Gap of an XYZ ferromagnet at its factorizing field on the ruby lattice 3.4.6.4

Spins ½ sit on the ruby lattice 3.4.6.4 (each site has 2 hexagon bonds and 2 triangle bonds). H sums a term h over the bonds: P + Q, where P projects on |↑↑⟩ − 3|↓↓⟩ and Q on the singlet. Bound the least nonzero level Δ in the limit of large tori.

All bounds are rounded outwards (lower ones down, upper ones up). The percentage width comes from the printed bounds.

In Pauli matrices, h = 1/2 − (2/5)XX′ − (1/10)YY′ − (1/5)(Z + Z′). The two uniform products of |↑⟩ ± (√3/3)|↓⟩ have zero energy, and overlap by 1/2 per site. This H also governs the second moments of a random circuit of Haar gates on sites of dimension 2.

Upper bounds. Call one ground state's spin 0 and the orthogonal spin 1. Then h gives 01 the energy 4/5 and 11 the energy 2/5, with amplitude −1/5 for 01 ↔ 10 and −√3/5 for 01 ↔ 11. Waves of a few flips become orthogonal to both ground states on large tori. One flip spread evenly over all sites costs 4 × 3/5 = 12/5. The normalized uniform waves of one flip, two on hexagon bonds and two on triangle bonds have the matrix [[12/5,−2√3/5,−2√3/5], [−2√3/5,26/5,0], [−2√3/5,0,24/5]], whose lowest level gives Δ ≤ 2.08. Bloch waves of all configurations within 1, 2, 3 moves of one flip (18, 74, 329 per cell, 0.08 s) give 2.08, 1.99, 1.97, and 79.5% of the best one's weight is on single flips. Allowing up to 4 moves gains nothing in the first 3 digits.

Lower bounds come from H² ≥ γH. In H², products of disjoint bonds are ≥ 0, and adjacent ones obey {h,h′} ≥ −c(h + h′), with c set by the worse parity sector of three spins:
on ↑↑↑, ↓↓↑, ↓↑↓, ↑↓↓: h + h′ = [[2,−3,0,−3], [−3,14,−5,0], [0,−5,10,−5], [−3,0,−5,14]]/10, {h,h′} = [[1,−9,15,−9], [−9,45,−35,17], [15,−35,25,−35], [−9,17,−35,45]]/50, c = 2/5
Also h² = h. So each bond is left with γ = 1 − 6 × 2/5 ≈ −1.4, which proves nothing.

Knabe's argument squares the star of bonds at each site, which counts each adjacent pair once and each h² twice. The star of 4 has gap ≥ 0.558 (a root of 25x³ − 130x² + 183x − 66). Then each bond is left with γ = 0.558 + 0.558 − 1, and Δ ≥ 0.116.
The triangles of bonds have gap 6/5. Square each instead, correct the count of h², and pay c for the adjacent pairs left over. Then the weakest bonds, the hexagon ones, are left with γ = 1 − 6 × 2/5 ≈ −1.4, which proves nothing.

A semidefinite program instead splits H² − γH, sharing out its nearby products and each P and Q among clusters so that every cluster's operator is ≥ 0:
clusters added | shapes so far | unknown weights | Δ ≥ | seconds
three connected sites | 4 | 12 | fails (≈ −0.93) | 0.02
a site with its neighbours and all their mutual bonds | 5 | 24 | 0.226 | 0.05
loops of 3, 4 and 6 sites | 7 | 36 | 0.548 | 0.1
all connected sets of 4 | 16 | 113 | 0.548 | 0.2
all connected sets of 5 | 42 | 484 | 0.633 | 0.9
Without the products of disjoint bonds, the last row would give 0.195.

So 0.633 ≤ Δ ≤ 1.97, a width of 68% of the upper bound.